Power iteration with two-sided bounds for two bosons and an impurity on a triangle

The bonds ⟨ij⟩ are 1–2, 1–3, 2–3. Two bosons hop with amplitude −t and an impurity with −t′. Two bosons on one site have energy U, and each boson on the impurity's site adds V. Enclose the lowest eigenvalue E₀ for
  (a) t = 1; t′ = 3; U = −4; V = 3
  (b) t = 2; t′ = 1; U = 12; V = −2
  (c) t = 2; t′ = 3; U = −2; V = −2
  (d) t = 1; t′ = 1; U = 3; V = 6

Bounds are rounded outwards (lower ones down, upper ones up). Percentages come from the rounded numbers as printed.

(a) Let ψ depend on the particles' sites, in the order named. No off-diagonal element is positive, so by Perron–Frobenius some ground state is nonnegative and has every symmetry. Up to the site permutations (1 2 3) and (1 2), and exchanging the bosons, the amplitudes (with their weights) are ψ₁ on [1,1,1] (3), ψ₂ on [1,1,2] (6), ψ₃ on [1,2,1] (12), ψ₄ on [1,2,3] (6). The weight w counts the configurations that share an amplitude. H is symmetric for the squared norm Σ wψ², and ⟨H⟩ = Σ wψ(Hψ)/Σ wψ². On the amplitudes, H acts as
  (Hψ)₁ = 2ψ₁ − 6ψ₂ − 4ψ₃
  (Hψ)₂ = −3ψ₁ − 7ψ₂ − 2ψ₃ − 2ψ₄
  (Hψ)₃ = −ψ₁ − ψ₂ − ψ₃ − 4ψ₄
  (Hψ)₄ = −2ψ₂ − 8ψ₃

For any positive ψ, E₀ lies between the least and the greatest ratio Hψ/ψ (Collatz–Wielandt), taken entry by entry. A well-chosen constant minus H amplifies the ground state. Apply −H repeatedly, removing common factors. Each row gives valid bounds, rounded outwards, with the first entry that sets each, and the best are kept:
ψ | Hψ | least ratio | greatest ratio
(1, 1, 1, 1) | (−8, −14, −7, −10) | −14.0000 (ψ₂) | −7.0000 (ψ₃)
(8, 14, 7, 10) | (−96, −156, −69, −84) | −12.0000 (ψ₁) | −8.4000 (ψ₄)
(32, 52, 23, 28) | (−340, −562, −219, −288) | −10.8077 (ψ₂) | −9.5217 (ψ₃)
(340, 562, 219, 288) | (−3568, −5968, −2273, −2876) | −10.6193 (ψ₂) | −9.9861 (ψ₄)
The last ψ has ⟨H⟩ = −34706628/3315060 ≤ −10.4693.

Hence −10.6193 ≤ E₀ ≤ −10.4693, a gap of 2.3% of the trial energy's depth below the best unsymmetrized configuration (at −4). Numerically (uncertified) E₀ ≈ −10.4761, so the lower bound has 95% of the slack.

(b) Now
  (Hψ)₁ = 8ψ₁ − 2ψ₂ − 8ψ₃
  (Hψ)₂ = −ψ₁ + 11ψ₂ − 4ψ₃ − 4ψ₄
  (Hψ)₃ = −2ψ₁ − 2ψ₂ − 5ψ₃ − 3ψ₄
  (Hψ)₄ = −4ψ₂ − 6ψ₃

Apply 10 − H repeatedly:
ψ | Hψ | least ratio | greatest ratio
(1, 1, 1, 1) | (−2, 2, −12, −10) | −12.0000 (ψ₃) | 2.0000 (ψ₂)
(6, 4, 11, 10) | (−48, −46, −105, −82) | −11.5000 (ψ₂) | −8.0000 (ψ₁)
(108, 86, 215, 182) | (−1028, −750, −2009, −1634) | −9.5186 (ψ₁) | −8.7209 (ψ₂)
The last ψ has ⟨H⟩ = −7687620/832812 ≤ −9.2309.

Hence −9.5186 ≤ E₀ ≤ −9.2309, a gap of 4.0% of the trial energy's depth below the best unsymmetrized configuration (at −2). Numerically E₀ ≈ −9.2343, so the lower bound has 99% of the slack.

(c) Now
  (Hψ)₁ = −6ψ₁ − 6ψ₂ − 8ψ₃
  (Hψ)₂ = −3ψ₁ − 5ψ₂ − 4ψ₃ − 4ψ₄
  (Hψ)₃ = −2ψ₁ − 2ψ₂ − 7ψ₃ − 5ψ₄
  (Hψ)₄ = −4ψ₂ − 10ψ₃

Apply −1 − H repeatedly:
ψ | Hψ | least ratio | greatest ratio
(1, 1, 1, 1) | (−20, −16, −16, −14) | −20.0000 (ψ₁) | −14.0000 (ψ₄)
(19, 15, 15, 13) | (−324, −244, −238, −210) | −17.0527 (ψ₁) | −15.8666 (ψ₃)
(305, 229, 223, 197) | (−4988, −3740, −3614, −3146) | −16.3541 (ψ₁) | −15.9695 (ψ₄)
The last ψ has ⟨H⟩ = −23092416/1423323 ≤ −16.2242.

Hence −16.3541 ≤ E₀ ≤ −16.2242, a gap of 1.3% of the trial energy's depth below the best unsymmetrized configuration (at −6). Numerically E₀ ≈ −16.2255, so the lower bound has 99% of the slack.

(d) Now
  (Hψ)₁ = 15ψ₁ − 2ψ₂ − 4ψ₃
  (Hψ)₂ = −ψ₁ + 2ψ₂ − 2ψ₃ − 2ψ₄
  (Hψ)₃ = −ψ₁ − ψ₂ + 4ψ₃ − 2ψ₄
  (Hψ)₄ = −2ψ₂ − 4ψ₃

Apply 12 − H repeatedly:
ψ | Hψ | least ratio | greatest ratio
(1, 1, 1, 1) | (9, −3, 0, −6) | −6.0000 (ψ₄) | 9.0000 (ψ₁)
(1, 5, 4, 6) | (−11, −11, −2, −26) | −11.0000 (ψ₁) | −0.5000 (ψ₃)
(23, 71, 50, 98) | (3, −177, −90, −342) | −3.4898 (ψ₄) | 0.1305 (ψ₁)
(91, 343, 230, 506) | (−241, −877, −526, −1606) | −3.1740 (ψ₄) | −2.2869 (ψ₃)
The last ψ has ⟨H⟩ = −8198235/2901753 ≤ −2.8252.

Hence −3.1740 ≤ E₀ ≤ −2.8252, a gap of 12% of the trial energy's depth below the best unsymmetrized configuration (at 0). Numerically E₀ ≈ −2.8455, so the lower bound has 94% of the slack.